He₂³⁺ at a bond length of 1 in a spheroidal cavity and in an electric field: bounding the electron's mean position along the axis from both sides by a moment bootstrap

An electron moves around two fixed nuclei on the z axis: A, of charge 2, at z = −0.5, and B, of charge 2, at z = 0.5. Its distances are a from A and b from B. An electric field of 2.5 is parallel to z. A hard wall confines it to a + b ≤ 2. E is the ground-state energy. In atomic units, without the constant Coulomb energy between A and B,
  H = −∇²/2 + V, with V = −2/a − 2/b + 5z/2.
Take it as known from a trial state that E ≤ −2.22535. The trial state's other means are not bounds, however. The task is to bound the electron's mean position along the axis in the exact state, without a basis set.

Use the prolate spheroidal coordinates λ = a + b and μ = a − b, and let p = λ² − μ², so that 1 ≤ λ ≤ 2, −1 ≤ μ ≤ 1 and V = 5λμ/4 − 8λ/p. The lowest state is unique and has no nodes, so it is a function of λ and μ. With Δ = ∇²,
  |∇λ|² = 4(λ² − 1)/p, |∇μ|² = 4(1 − μ²)/p, ∇λ·∇μ = 0, Δλ = 8λ/p, Δμ = −8μ/p.
The quantity to bound is the mean of O = λμ/2. In the trial state, which comes from a large variational calculation, this mean is about −0.15 (computed).

Let ψ be the lowest state, ⟨X⟩ the mean of X with weight |ψ|², and g = ∇ ln ψ. For any function f, ⟨f(H − E)⟩ = 0, which after integrating by parts reads
  ⟨f|g|²/2 + f(V − E) − Δf/4⟩ = 0.
For any vector field Y, integrating by parts gives
  ⟨Y·g + div Y/2⟩ = 0,
where div(h∇v) = ∇h·∇v + hΔv. Here Y and ∇f must stay bounded near the charges, have no jumps, and grow at most like a power, so that no boundary term is left. The bootstrap keeps a few of these identities, forgets that they come from a wave function, and allows any probability distribution of the configuration and of g that satisfies them. The bound is the most extreme mean of any allowed distribution. An identity that this distribution already satisfies can't improve it alone. One that it violates may not either, if other distributions tie with it. To prove a bound, add the identities with multipliers, so that f and Y become sums. Completing the square in g gives
  ⟨f(V − E) − Δf/4 + div Y/2 − |Y|²/(2f)⟩ ≤ 0, provided that f ≥ 0.
As f ≥ 0, this stays true with E raised to −2.22535. Call the function in these brackets U. Then if O + U ≥ C everywhere, ⟨O⟩ ≥ C, and if O − U ≤ C everywhere, ⟨O⟩ ≤ C. “Proved” means that this was verified rigorously for all configurations by Bernstein subdivision. Proved bounds are rounded outwards. Limits are for ε → 0⁺, and a vanishing probability can still add to a mean that is large there. The distributions are rounded, so they meet even the kept identities only to within about 3% of their terms.

Each round scans a list of 26 simple identities for single additions, taking each f with its matching Y. It also looks for groups, by adding all the identities up to some degree and, if they gain, dropping the least useful in turn. It sets aside additions that gain too little, are numerically doubtful, or would bring more than 6 new identities or 14 in all. Of the rest it keeps the one with the largest estimate of ln(old gap/new gap)/(n + 1), even if another has a better bound. Here n is the number of identities added, and the gap is to the trial state's mean of O. Any other additions shown are picked afterwards, and only if their bounds are worse and don't nearly tie.

First the lower bound. Start with (1) and (2):
  (1) f = 1: ⟨|g|²⟩/2 + 5⟨λμ⟩/4 − 8⟨λ/p⟩ − E = 0.
  (2) Y = ∇λ: ⟨∇λ·g⟩ + 4⟨λ/p⟩ = 0.
These alone give nothing beyond the range of O itself (computed).

Round 1. Some of the candidate identities:
  (3) Y = μ∇μ: ⟨μ∇μ·g⟩ + 2⟨1/p⟩ − 6⟨μ²/p⟩ = 0.
  (4) f = λ: ⟨λ|g|²⟩/2 − 2⟨λ/p⟩ − 8⟨λ²/p⟩ + 5⟨λ²μ⟩/4 − E⟨λ⟩ = 0.
  (5) Y = λ²∇λ: ⟨λ²∇λ·g⟩ + 8⟨λ³/p⟩ − 4⟨λ/p⟩ = 0.
  (6) Y = μ∇λ: ⟨μ∇λ·g⟩ + 4⟨λμ/p⟩ = 0.
  (7) f = λ²: ⟨λ²|g|²⟩/2 + 2⟨1/p⟩ − 6⟨λ²/p⟩ − 8⟨λ³/p⟩ + 5⟨λ³μ⟩/4 − E⟨λ²⟩ = 0.
  (8) Y = ∇μ: ⟨∇μ·g⟩ − 4⟨μ/p⟩ = 0.
Adding identities to those kept so far would give (computed):
  (6): no gain (meaning under about 1% of what is left to gain)
  (3), (4), (5) and (7): ⟨O⟩ ≥ −0.66
  (8): no gain
Keep (3), (4), (5) and (7). Leaving one of them out would give, for example (computed):
  (3), (4) and (5) alone: ⟨O⟩ ≥ −0.87
  (3), (4) and (7) alone: ⟨O⟩ ≥ −0.78
With f = −0.256 + 0.41λ − 0.14λ² and Y = (0.09 − 0.02λ²)∇λ − 0.06μ∇μ, ⟨O⟩ ≥ −0.68 is proved.
One more round was tried, but did not end in a better proved bound.

Now the upper bound. Start with (1) and (2).
These alone give nothing beyond the range of O itself (computed).

Round 1. Some of the candidate identities:
  (9) Y = μ²∇λ: ⟨μ²∇λ·g⟩ + 4⟨λμ²/p⟩ = 0.
  (10) Y = λ∇λ: ⟨λ∇λ·g⟩ + 6⟨λ²/p⟩ − 2⟨1/p⟩ = 0.
  (11) f = μ²: ⟨μ²|g|²⟩/2 − 2⟨1/p⟩ + 6⟨μ²/p⟩ − 8⟨λμ²/p⟩ + 5⟨λμ³⟩/4 − E⟨μ²⟩ = 0.
Adding identities to those kept so far would give (computed):
  (10): no gain
  (9) and (11): ⟨O⟩ ≤ 0.63
  (4) and (10): no gain
Keep (9) and (11). Leaving one of them out would give, for example (computed):
  (9) alone: no gain
  (11) alone: ⟨O⟩ ≤ 0.93
With f = 0.0003 + 0.3μ² and Y = (0.01 + 0.3μ²)∇λ, ⟨O⟩ ≤ 0.64 is proved.

Round 2. Some of the candidate identities:
  (12) f = μ: ⟨μ|g|²⟩/2 + 2⟨μ/p⟩ − 8⟨λμ/p⟩ + 5⟨λμ²⟩/4 − E⟨μ⟩ = 0.
Adding identities to those kept so far would give (computed):
  (3), (4), (7), (8) and (12): ⟨O⟩ ≤ 0.39
  (10): no gain
  (3): ⟨O⟩ ≤ 0.61
Keep (3), (4), (7), (8) and (12). Leaving one of them out would give, for example (computed):
  (3), (4), (8) and (12) alone: ⟨O⟩ ≤ 0.55
  (3), (7), (8) and (12) alone: ⟨O⟩ ≤ 0.53
With f = −0.27 + 0.5λ + 0.05μ − 0.17λ² + 0.07μ² and Y = (0.18 + 0.09μ²)∇λ + (−0.08 − 0.03μ)∇μ, ⟨O⟩ ≤ 0.42 is proved.
One more round was tried, but did not end in a better proved bound.

Together, −0.68 ≤ ⟨O⟩ ≤ 0.42.